BH₃⁷⁺ as an irregular cluster: a lower bound from the local energy of a combination of Slater functions

An electron moves around these fixed nuclei, with positions (x, y, z) in bohr:
  1: charge 5 at (0, 0, −0.01)
  2: charge 1 at (0.2, 0.46, 0.44)
  3: charge 1 at (−0.76, 0.02, 0.36)
  4: charge 1 at (0.13, −0.52, 0.42)
E is the ground-state energy. In atomic units, without the constant repulsion between the nuclei, H = −∇²/2 + V, where V is the sum over the nuclei of −(charge)/(distance from the nucleus). Write Δ for ∇².
A variational calculation with many Gaussians gives E ≈ −16.646 (computed). The task is to prove a lower bound without a basis set.

Terms that are alike share a coefficient, and are written as sums:
  Σ is over all the nuclei
  Σ_A is over nucleus 1
  Σ_D is over nucleus 4
  Σ_K is over the pair (1, 2), 0.67 apart
  Σ_L is over the pair (1, 4), 0.69 apart
  Σ_M is over the pair (1, 3), 0.85 apart
  Σ_N is over the pair (2, 4), 0.98 apart
  Σ_O is over the pair (2, 3), 1.1 apart
  Σ_P is over the pair (3, 4), 1.0 apart
  Σ_T is over the triple (1, 2, 4)
Inside a sum, a, b and d are the electron's distances from the first, second and third nucleus. So |∇a| = 1 and Δa = 2/a, and c = ∇a·∇b is the cosine of the angle between the directions to the two nuclei. Also r² = x² + y² + z².

For a positive function P, which may have cusps but no kink across a surface, the local energy of φ = P is
  W = Hφ/φ = V − ΔP/(2P).
For any state ψ, integration by parts gives ⟨ψ|H − W|ψ⟩ = ∫|∇ψ − ψ∇φ/φ|²/2 ≥ 0, so E ≥ inf W (Barta's inequality). If P is a linear combination of fixed functions, W ≥ a given bound is one linear constraint on the coefficients for each point, so the best bound comes from linear programs, and needs no integrals. Only a few constraints are active. Adding a multiple of f to P changes W at the rate ((V − W)f − Δf/2)/P. The sum of these rates, weighted by the active constraints' Lagrange multipliers, is the rate at which the best bound starts to change, so it gives the coefficient's sign. The exception is an f that outgrows P far away, as a negative coefficient would then make P negative. Limits are for ε → 0⁺. Where W diverges, the constraint is that its leading coefficient is not negative, and the rates are those of that coefficient. The rates use the printed coefficients. Multipliers and optimized values are only computed. The multipliers add up to 1, apart from those where W diverges, and negligible ones are left out. “Proved” means that P > 0 and W ≥ the bound were verified for all configurations by interval arithmetic on boxes, with 1/r as a coordinate far away, and with each pole bounded through its coefficient. Proved bounds are rounded down, and the gaps and their percentages come from the bounds and E as printed.

Far away, W tends to −k²/2 if P falls off as exp(−kr), so the bound can only approach E if k ≤ √(−2E) ≈ 5.77. Start with equal orbitals on all the nuclei, P = Σ(exp(−4.9a)). At a nucleus, W has a pole with coefficient 4.9/P minus the charge. For one nucleus of each kind:
  nucleus 1: P ≈ 1.087, coefficient −0.492
  nucleus 2: P ≈ 1.050, coefficient 3.667
  nucleus 3: P ≈ 1.027, coefficient 3.771
  nucleus 4: P ≈ 1.049, coefficient 3.671
A negative pole leaves W unbounded below, so this gives no bound.

Each new term comes from a scan of simple ones, with exponents and constants sized from the variational calculation. Every candidate in turn is added, with all the coefficients roughly optimized, and is set aside if that fails or makes them very large. One of the rest is picked by how close its bound comes to the computed E, with a penalty for a long formula. The other candidates shown are sampled afterwards, favouring those that gain, but leaving out any that beat it or nearly tie. Pairs of the candidates shown are tried too, though some may be skipped. A pair is kept only if it looks clearly better than those tried that include the term picked and have no tiny coefficient. The search also tries dropping a term that it added earlier. These tries are reported only when they are adopted.

Round 1. About 210 candidates are tried for a term βf, including these:
  f = Σ_A(a² exp(−4.9a)), Δf = Σ_A((6 − 29.4a + 24.01a²) exp(−4.9a)). It outgrows P far away, so β ≥ 0.
  f = Σ_K((a + b) exp(−2.45a − 2.45b)), Δf = Σ_K((2/a − 4.9(a + b)/a + 2/b − 4.9(a + b)/b − 9.8(1 + c) + 12.005(1 + c)(a + b)) exp(−2.45a − 2.45b)). It outgrows P far away, so β ≥ 0.
  f = Σ_A(exp(−10a)), Δf = Σ_A((100 − 20/a) exp(−10a)).
  f = Σ_K(ab exp(−2.45a − 2.45b)), Δf = Σ_K((2a/b + 2b/a − 4.9a(2 + c) − 4.9b(2 + c) + 2c + 12.005ab(1 + c)) exp(−2.45a − 2.45b)). It outgrows P far away, so β ≥ 0.
  f = Σ_A(exp(−4.9a)/(1 + a)), Δf = Σ_A((−9.8/(a(1 + a)) + 24.01/(1 + a) − 2/(a(1 + a)²) + 9.8/(1 + a)² + 2/(1 + a)³) exp(−4.9a)).
  f = Σ_M((b − a) exp(−4.9b)), Δf = Σ_M((−2/a + 2/b − 9.8(b − a)/b + 9.8(c − 1) + 24.01(b − a)) exp(−4.9b)).
  f = Σ_L((a − b) exp(−4.9a)), Δf = Σ_L((2/a − 9.8(a − b)/a − 2/b + 9.8(c − 1) + 24.01(a − b)) exp(−4.9a)).
With all the coefficients optimized again:
  f | best β | bound
  Σ_A(a² exp(−4.9a)) | no bound
  Σ_K((a + b) exp(−2.45a − 2.45b)) | no bound
  Σ_A(exp(−10a)) | 0.24 | −22.5
  Σ_K(ab exp(−2.45a − 2.45b)) | no bound
  Σ_A(exp(−4.9a)/(1 + a)) | 9.7 | −19.6
  Σ_M((b − a) exp(−4.9b)) | −10 | −72.0
  Σ_L((a − b) exp(−4.9a)) | −0.58 | −23.5
Keep Σ_A(exp(−4.9a)/(1 + a)), so that P = Σ(exp(−4.9a)) + β Σ_A(exp(−4.9a)/(1 + a)).
With β = 10, E ≥ −19.6 is proved, which leaves a gap of 3.0 to the computed E.
At the optimum, the active constraint is:
  (1) (0.01, −0.09, 0.34), 0.36 from nucleus 1: multiplier 1

Round 2. About 210 candidates are tried for a term γf, including these:
  f = x exp(−10√(0.05 + r²)), Δf = (100r²x/(0.05 + r²) + 10r²x/((0.05 + r²)√(0.05 + r²)) − 50x/√(0.05 + r²)) exp(−10√(0.05 + r²)).
  f = Σ_K(exp(−4.9b)/(1 + a)), Δf = Σ_K((−9.8/(b(1 + a)) + 24.01/(1 + a) − 2/(a(1 + a)²) + 9.8c/(1 + a)² + 2/(1 + a)³) exp(−4.9b)).
  f = exp(−4.9√(0.05 + r²)), Δf = (24.01r²/(0.05 + r²) + 4.9r²/((0.05 + r²)√(0.05 + r²)) − 14.7/√(0.05 + r²)) exp(−4.9√(0.05 + r²)).
  f = Σ_A(exp(−4.9a)), Δf = Σ_A((24.01 − 9.8/a) exp(−4.9a)).
  f = Σ_O((a + b)² exp(−2.45a − 2.45b)), Δf = Σ_O((4(a + b)/a − 4.9(a + b)²/a + 4(a + b)/b − 4.9(a + b)²/b + 4(1 + c) − 19.6(1 + c)(a + b) + 12.005(1 + c)(a + b)²) exp(−2.45a − 2.45b)). It outgrows P far away, so γ ≥ 0.
  f = x exp(−10√(0.2 + r²)), Δf = (100r²x/(0.2 + r²) + 10r²x/((0.2 + r²)√(0.2 + r²)) − 50x/√(0.2 + r²)) exp(−10√(0.2 + r²)).
With all the coefficients optimized again:
  f | rate at (1) | best γ | bound
  x exp(−10√(0.05 + r²)) | 0.0016 | no gain (meaning under about 1% of what is left to gain)
  Σ_K(exp(−4.9b)/(1 + a)) | −0.047 | no gain
  exp(−4.9√(0.05 + r²)) | 0.44 | 4.9 | −18.14
  Σ_A(exp(−4.9a)) | 0.22 | 14 | −18.05
  Σ_O((a + b)² exp(−2.45a − 2.45b)) | 0.15 | 57 | −19.29
  x exp(−10√(0.2 + r²)) | 0.00046 | no gain
Keep Σ_A(exp(−4.9a)), so that P = Σ(exp(−4.9a)) + β Σ_A(exp(−4.9a)/(1 + a)) + γ Σ_A(exp(−4.9a)).
With γ = 14 and β = 2.2, E ≥ −18.06 is proved, which leaves a gap of 1.4.
At the optimum, the active constraints are:
  (1) (0.08, 0.2, 0.29), 0.32 from nucleus 2: multiplier 1
  (2) (ε, 0, −0.01), on nucleus 1: the coefficient of 1/ε in W, multiplier 1.5

Round 3. About 210 candidates are tried for a term δf, including these:
  f = Σ_O(ab exp(−5a − 5b)), Δf = Σ_O((2a/b + 2b/a − 10a(2 + c) − 10b(2 + c) + 2c + 50ab(1 + c)) exp(−5a − 5b)).
  f = Σ_A(exp(−4.9a)/(0.3 + a)), Δf = Σ_A((−9.8/(a(0.3 + a)) + 24.01/(0.3 + a) − 2/(a(0.3 + a)²) + 9.8/(0.3 + a)² + 2/(0.3 + a)³) exp(−4.9a)).
  f = Σ_N(exp(−4.9b)/(1 + a)), Δf = Σ_N((−9.8/(b(1 + a)) + 24.01/(1 + a) − 2/(a(1 + a)²) + 9.8c/(1 + a)² + 2/(1 + a)³) exp(−4.9b)).
  f = z exp(−4.9√(0.2 + r²))/(0.2 + r²), Δf = (−24.5z/((0.2 + r²)√(0.2 + r²)) − 10z/(0.2 + r²)² + 24.01r²z/(0.2 + r²)² + 24.5r²z/((0.2 + r²)²√(0.2 + r²)) + 8r²z/(0.2 + r²)³) exp(−4.9√(0.2 + r²)).
  f = Σ_M((a − b)² exp(−2.45a − 2.45b)), Δf = Σ_M((4(a − b)/a − 4.9(a − b)²/a − 4(a − b)/b − 4.9(a − b)²/b + 4(1 − c) + 12.005(1 + c)(a − b)²) exp(−2.45a − 2.45b)).
With all the coefficients optimized again:
  f | rates at (1), (2) | weighted sum | best δ | bound
  Σ_O(ab exp(−5a − 5b)) | 0.0023, −0.000083 | 0.0022 | 10 | −18.03
  Σ_A(exp(−4.9a)/(0.3 + a)) | −0.44, 0.62 | 0.49 | 0.72 | −17.89
  Σ_N(exp(−4.9b)/(1 + a)) | −0.015, −0.0060 | −0.024 | no gain
  z exp(−4.9√(0.2 + r²))/(0.2 + r²) | 0.31, 0.0016 | 0.31 | 3.3 | −17.27
  Σ_M((a − b)² exp(−2.45a − 2.45b)) | 0.0040, −0.00098 | 0.0025 | no gain
Keep z exp(−4.9√(0.2 + r²))/(0.2 + r²), so that P = Σ(exp(−4.9a)) + β Σ_A(exp(−4.9a)/(1 + a)) + γ Σ_A(exp(−4.9a)) + δz exp(−4.9√(0.2 + r²))/(0.2 + r²).
With δ = 3, γ = 12 and β = 2.5, E ≥ −17.29 is proved, which leaves a gap of 0.64.
At the optimum, the active constraints are:
  (1) (0.06, −0.31, 0.22), 0.30 from nucleus 4: multiplier 0.56
  (2) (−0.04, −0.01, −0.26), 0.25 from nucleus 1: multiplier 0.27
  (3) (0, 0, 0.06), 0.070 from nucleus 1: multiplier 0.17

Round 4. So far k = 4.9. Try other values in P = Σ(exp(−ka)) + β Σ_A(exp(−ka)/(1 + a)) + γ Σ_A(exp(−ka)) + δz exp(−k√(0.2 + r²))/(0.2 + r²), optimizing the coefficients for each:
  k = 4.1: set aside (meaning that the optimization failed, or made a coefficient far larger)
  k = 4.6: −17.28
  k = 4.9: −17.27
  k = 5: −17.28
  k = 5.4: −17.72
  k = 5.7: −18.56
So k stays at 4.9.

Round 5. About 210 candidates are tried for a term ηf, including these:
  f = Σ_N(exp(−2.45a − 2.45b)/(a + b)), Δf = Σ_N((−4.9/(a(a + b)) − 4.9/(b(a + b)) + 12.005(1 + c)/(a + b) − 2/(a(a + b)²) − 2/(b(a + b)²) + 9.8(1 + c)/(a + b)² + 4(1 + c)/(a + b)³) exp(−2.45a − 2.45b)).
  f = Σ_P(a² exp(−4.9b)), Δf = Σ_P((6 − 9.8a²/b + 24.01a² − 19.6ac) exp(−4.9b)). It outgrows P far away, so η ≥ 0.
  f = Σ_T(exp(−1.7a − 1.7b − 1.7d)).
  f = z² exp(−4.9√(0.05 + r²))/(0.05 + r²), Δf = (2/(0.05 + r²) − 34.3z²/((0.05 + r²)√(0.05 + r²)) − 14z²/(0.05 + r²)² + 24.01r²z²/(0.05 + r²)² + 24.5r²z²/((0.05 + r²)²√(0.05 + r²)) + 8r²z²/(0.05 + r²)³) exp(−4.9√(0.05 + r²)).
With all the coefficients optimized again:
  f | rates at (1), (2), (3) | weighted sum | best η | bound
  Σ_N(exp(−2.45a − 2.45b)/(a + b)) | 0.17, −0.023, −0.18 | 0.058 | 2.6 | −17.22
  Σ_P(a² exp(−4.9b)) | −0.34, −0.037, −0.17 | −0.23 | no gain
  Σ_T(exp(−1.7a − 1.7b − 1.7d)) | 0.28, −0.043, −0.27 | 0.099 | 1.5 | −17.17
  z² exp(−4.9√(0.05 + r²))/(0.05 + r²) | 0.079, 1.0, −0.27 | 0.27 | 0.32 | −17.22
Keep Σ_T(exp(−1.7a − 1.7b − 1.7d)), so that P = Σ(exp(−4.9a)) + β Σ_A(exp(−4.9a)/(1 + a)) + γ Σ_A(exp(−4.9a)) + δz exp(−4.9√(0.2 + r²))/(0.2 + r²) + η Σ_T(exp(−1.7a − 1.7b − 1.7d)).
With η = 1.5, δ = 4, γ = 18 and β = 4.4, E ≥ −17.18 is proved, which leaves a gap of 0.53.
At the optimum, the active constraints are:
  (1) (−0.43, 0, 0.21), 0.36 from nucleus 3: multiplier 0.4
  (2) (0, 0, 0.08), 0.090 from nucleus 1: multiplier 0.22
  (3) (−0.06, −0.01, −0.25), 0.25 from nucleus 1: multiplier 0.21
  (4) (0.04, −0.34, 0.21), 0.29 from nucleus 4: multiplier 0.17

Round 6. About 210 candidates are tried for a term ζf, including these:
  f = Σ_P(exp(−3.92a − 0.98b)), Δf = Σ_P((−7.84/a − 1.96/b + 0.9604(17 + 8c)) exp(−3.92a − 0.98b)).
  f = Σ_K((a + b)² exp(−2.45a − 2.45b)), Δf = Σ_K((4(a + b)/a − 4.9(a + b)²/a + 4(a + b)/b − 4.9(a + b)²/b + 4(1 + c) − 19.6(1 + c)(a + b) + 12.005(1 + c)(a + b)²) exp(−2.45a − 2.45b)). It outgrows P far away, so ζ ≥ 0.
  f = Σ_M(exp(−5a − 5b)), Δf = Σ_M((−10/a − 10/b + 50 + 50c) exp(−5a − 5b)).
  f = Σ_L((a + b) exp(−2.45a − 2.45b)), Δf = Σ_L((2/a − 4.9(a + b)/a + 2/b − 4.9(a + b)/b − 9.8(1 + c) + 12.005(1 + c)(a + b)) exp(−2.45a − 2.45b)). It outgrows P far away, so ζ ≥ 0.
  f = Σ_P((a + b)² exp(−2.45a − 2.45b)), Δf = Σ_P((4(a + b)/a − 4.9(a + b)²/a + 4(a + b)/b − 4.9(a + b)²/b + 4(1 + c) − 19.6(1 + c)(a + b) + 12.005(1 + c)(a + b)²) exp(−2.45a − 2.45b)). It outgrows P far away, so ζ ≥ 0.
  f = Σ_D(a³ exp(−4.9a)), Δf = Σ_D((12a − 39.2a² + 24.01a³) exp(−4.9a)). It outgrows P far away, so ζ ≥ 0.
  f = Σ_M(exp(−4.9a)/(1 + b)), Δf = Σ_M((−9.8/(a(1 + b)) + 24.01/(1 + b) − 2/(b(1 + b)²) + 9.8c/(1 + b)² + 2/(1 + b)³) exp(−4.9a)).
With all the coefficients optimized again:
  f | rates at (1), (2), (3), (4) | weighted sum | best ζ | bound
  Σ_P(exp(−3.92a − 0.98b)) | 0.35, −0.065, −0.018, 0.0021 | 0.12 | 1.8 | −17.12
  Σ_K((a + b)² exp(−2.45a − 2.45b)) | 0.151, −0.267, −0.0102, 0.0650 | 0.011 | no gain
  Σ_M(exp(−5a − 5b)) | 0.16, 0.0019, −0.0074, −0.0071 | 0.062 | 6.7 | −17.08
  Σ_L((a + b) exp(−2.45a − 2.45b)) | 0.091, −0.23, −0.013, 0.19 | 0.015 | no gain
  Σ_P((a + b)² exp(−2.45a − 2.45b)) | 0.16, −0.16, −0.030, 0.068 | 0.034 | 1.1 | −17.16
  Σ_D(a³ exp(−4.9a)) | 0.020, −0.029, −0.0054, −0.028 | −0.0043 | no gain
  Σ_M(exp(−4.9a)/(1 + b)) | 0.14, 0.022, 0.012, −0.028 | 0.059 | 5.1 | −17.09
Keep Σ_M(exp(−5a − 5b)), so that P = Σ(exp(−4.9a)) + β Σ_A(exp(−4.9a)/(1 + a)) + γ Σ_A(exp(−4.9a)) + δz exp(−4.9√(0.2 + r²))/(0.2 + r²) + η Σ_T(exp(−1.7a − 1.7b − 1.7d)) + ζ Σ_M(exp(−5a − 5b)).
With ζ = 7, η = 10, δ = 7, γ = 39 and β = 14, E ≥ −17.09 is proved, which leaves a gap of 0.44.
At the optimum, the active constraints are:
  (1) (−0.03, −0.18, 0.02), 0.18 from nucleus 1: multiplier 0.6
  (2) (−0.14, −0.04, −0.18), 0.22 from nucleus 1: multiplier 0.2
  (3) (0.1, 0.37, 0.24), 0.24 from nucleus 2: multiplier 0.18
  (4) (−0.47, −0.03, 0.25), 0.31 from nucleus 3: multiplier 0.02

Round 7. About 210 candidates are tried for a term κf, including these:
  f = Σ_N((a + b)² exp(−2.45a − 2.45b)), Δf = Σ_N((4(a + b)/a − 4.9(a + b)²/a + 4(a + b)/b − 4.9(a + b)²/b + 4(1 + c) − 19.6(1 + c)(a + b) + 12.005(1 + c)(a + b)²) exp(−2.45a − 2.45b)). It outgrows P far away, so κ ≥ 0.
  f = Σ_N(exp(−4.9a − 2.45b)), Δf = Σ_N((−9.8/a − 4.9/b + 6.0025(5 + 4c)) exp(−4.9a − 2.45b)).
  f = Σ_D(a² exp(−10a)), Δf = Σ_D((6 − 60a + 100a²) exp(−10a)).
  f = Σ_L(exp(−4.9a)/(1 + b)), Δf = Σ_L((−9.8/(a(1 + b)) + 24.01/(1 + b) − 2/(b(1 + b)²) + 9.8c/(1 + b)² + 2/(1 + b)³) exp(−4.9a)).
  f = Σ_A(exp(−10a)).
One more from the sample is left out, because its weighted sum of rates is unreliable.
With all the coefficients optimized again:
  f | rates at (1), (2), (3), (4) | weighted sum | best κ | bound
  Σ_N((a + b)² exp(−2.45a − 2.45b)) | −0.034, −0.019, 0.054, 0.045 | −0.014 | no gain
  Σ_N(exp(−4.9a − 2.45b)) | −0.0043, −0.0022, 0.052, −0.0040 | 0.0063 | 1.4 | −17.07
  Σ_D(a² exp(−10a)) | −0.0011, −0.00030, −0.00030, −0.00080 | −0.00079 | no gain
  Σ_L(exp(−4.9a)/(1 + b)) | 0.038, −0.0040, −0.025, −0.018 | 0.017 | no gain
  Σ_A(exp(−10a)) | −0.073, −0.088, −0.045, −0.032 | −0.070 | −4.9 | −17.01
Keep Σ_A(exp(−10a)), so that P = Σ(exp(−4.9a)) + β Σ_A(exp(−4.9a)/(1 + a)) + γ Σ_A(exp(−4.9a)) + δz exp(−4.9√(0.2 + r²))/(0.2 + r²) + η Σ_T(exp(−1.7a − 1.7b − 1.7d)) + ζ Σ_M(exp(−5a − 5b)) + κ Σ_A(exp(−10a)).
With κ = −5, ζ = 21, η = 27, δ = 10, γ = 56 and β = 44.1, E ≥ −17.02 is proved, which leaves a gap of 0.37.

In all, P = Σ(exp(−4.9a)) + 44.1 Σ_A(exp(−4.9a)/(1 + a)) + 56 Σ_A(exp(−4.9a)) + 10z exp(−4.9√(0.2 + r²))/(0.2 + r²) + 27 Σ_T(exp(−1.7a − 1.7b − 1.7d)) + 21 Σ_M(exp(−5a − 5b)) − 5 Σ_A(exp(−10a))
gives E ≥ −17.02. The gap is 2.2% of the binding energy, −E.